Is there a complete gap above band 1 of a hexagonal lattice with plane group p3?

An atom in the infinite continuum has H = −∇² + V with

V = 0.8 [cos x + cos y + cos(x − y)] − 0.3 [sin(2x − y) − sin(x − 2y) − sin(x + y)] − 0.4 [sin 2x − sin 2y − sin(2x − 2y)].

The coordinates are the phases bᵢ·r of the cell's reciprocal basis, so ∇² = ∂x² + ∂x∂y + ∂y², with energies in units of ħ²b₁²/2m. Reciprocal vectors G = (h, j) have integer entries, and |G|² = h² + hj + j². Bound Δ = min E₂(k) − max E₁(k), over the whole Brillouin zone of the primitive cell.

Bounds are rounded outwards (lower ones down, upper ones up), and squared distances are rounded up. Percentages and bounds on Δ come from the printed numbers, unless marked “before rounding” or “by slope”.

Term by term V ≥ −(0.8×3 + 0.3×3 + 0.4×3) = −4.5, and subdividing the cell proves V ≥ v = −2.24. Treated as separate oscillators (uncertified), the wells give Δ ≈ 0.46.

well at (in units of π) | per primitive cell | V | curvatures κ | quanta √(2κ) | lowest level
(4/3, 2/3) | 1 | −2.24 | 2.68, 2.68 | 2.32, 2.32 | 0.08
(0.62, 0.84) | 3 | −1.36 | 1.08, 2.71 | 1.47, 2.33 | 0.54

Symmetry and time reversal leave 1/6 of the zone, a triangle with corners Γ = (0, 0), K′ = (2/3, −1/3) and K = (1/3, 1/3), where |k|² ≤ 1/3. Plane waves up to a cutoff give upper bounds. On the rest H(k) ≥ d(G) = (|G| − |k|max)² − 2.24. If every d exceeds 0.2, subtracting Σ V|G⟩⟨G|V/(d − 0.2) over them (Schur) gives a lower matrix, whose levels below 0.2 are lower bounds at every k. Where a coarse search puts the edges, the two matrices give:

G² up to | waves | least d | E₁ at K′ | E₂ at K′
3 | 13 | (√4 − 0.577)² − 2.24 ≈ −0.2 | ≤ −0.367, no lower bound | ≤ −0.195, no lower bound
4 | 19 | (√7 − 0.577)² − 2.24 ≈ 2.0 | [−0.558, −0.441] | [−0.272, −0.216]
13 | 55 | (√16 − 0.577)² − 2.24 ≈ 9.5 | [−0.47957, −0.47921] | [−0.23613, −0.23601]
27 | 97 | (√28 − 0.577)² − 2.24 ≈ 20.0 | [−0.479466, −0.479463] | [−0.236091, −0.236090]

With 97 waves, the symmetry points and corners show that Δ ≤ −0.236 + 0.48 = 0.244:

k | levels for V = 0 | E₁ | E₂
Γ | 0, 1 (×6) | [−0.581, −0.580] | [0.076, 0.077]
M = (1/2, 0) | 1/4 (×2) | [−0.497, −0.496] | [−0.209, −0.208]
K′ | 1/3 (×3) | [−0.480, −0.479] | [−0.237, −0.236]

In between, use that H(k) − |k|² is affine in k. Cut the domain into six cells and freeze the lowest state of each centre. Its energy is at least E₁ and convex in k, so the corners prove E₁ ≤ −0.431:

corners | top Ritz value there
Γ, (1/3, −1/6), (1/6, 1/6) | −0.568, −0.521, −0.521
(1/6, 1/6), (1/3, −1/6), (1/3, 1/12) | −0.527, −0.520, −0.502
(1/6, 1/6), (1/3, 1/12), K | −0.516, −0.504, −0.431
(1/3, −1/6), (1/2, 0), (1/3, 1/12) | −0.510, −0.467, −0.506
(1/3, −1/6), K′, (1/2, 0) | −0.498, −0.440, −0.468
(1/3, 1/12), (1/2, 0), K | −0.496, −0.482, −0.444

For E₂, cut the domain afresh, and in each cell add to the lower matrix a large multiple of the projector on the centre's lowest state. That has rank one, so the least eigenvalue μ is still at most E₂. For any point c, μ − |k − c|² is concave in k, so its least value at the corners bounds the whole cell. With rounded entries this gives E₂ ≥ −0.265:

corners | μ there | c | squared distance to c | least difference
Γ, (1/3, −1/6), (1/6, 1/6) | 0.076, −0.119, −0.119 | (0.25, 0) | 0.063, 0.021, 0.021 | −0.140
(1/6, 1/6), (1/3, −1/6), (1/3, 1/12) | −0.117, −0.118, −0.182 | (1/3, 1/12) | 0.021, 0.063, 0 | −0.182
(1/6, 1/6), (1/3, 1/12), K | −0.125, −0.178, −0.262 | K | 0.084, 0.063, 0 | −0.262
(1/3, −1/6), (1/2, 0), (1/3, 1/12) | −0.125, −0.230, −0.177 | (1/2, 0) | 0.084, 0, 0.021 | −0.230
(1/3, −1/6), K′, (1/2, 0) | −0.136, −0.256, −0.221 | (0.62, −0.24) | 0.067, 0.007, 0.044 | −0.265
(1/3, 1/12), (1/2, 0), K | −0.187, −0.212, −0.254 | (0.37, 0.25) | 0.036, 0.047, 0.006 | −0.260

Conversely, E₁ ≥ −0.4794654 at K and E₂ ≤ −0.2360902 there too, so Δ ≤ 0.2433752. The slack is the distance to that, as a share of its size. Now bisect the worst cell repeatedly, each half keeping its parent's bound if that is better. Here the corner values and distances aren't rounded. For comparison, the last column uses only that √(E + 2.24) has slope at most 1 in k, with at least as many cells.

cells | max E₁ ≤ | min E₂ ≥ | Δ ≥ | slack | time | Δ ≥, by slope
1 + 1 | −0.368 | −0.365 | 0.003 | 99% | 25 ms | −1.461
6 + 6 | −0.431 | −0.263 | 0.168 | 31% | 0.2 s | −0.673
24 + 24 | −0.4772 | −0.2368 | 0.2404 | 1.2% | 0.6 s | −0.211
100 + 100 | −0.4794638 | −0.2360908 | 0.2433730 | 0.00090% | 2.2 s | 0.040

So 0.2433730 ≤ Δ ≤ 0.2433752, and the gap is complete. Before rounding, the cutoff's uncertainty in the two levels behind the upper bound makes up nearly all of this interval. Discarding the cells whose bounds rule them out puts the maximum within 0.019 of K and the minimum within 0.0012 of K, up to symmetry. The oscillator estimate is about 1.9 times the gap.

The same proof at other depths gives:

V scaled by | max E₁ | min E₂ | Δ
0.25 | [0.199, 0.200] | [0.217, 0.218] | [0.017, 0.019]
0.5 | [0.011, 0.013] | [0.078, 0.079] | [0.065, 0.068]
0.75 | [−0.218, −0.217] | [−0.074, −0.073] | [0.143, 0.145]
1 | [−0.4794654, −0.4794638] | [−0.2360908, −0.2360902] | [0.2433730, 0.2433752]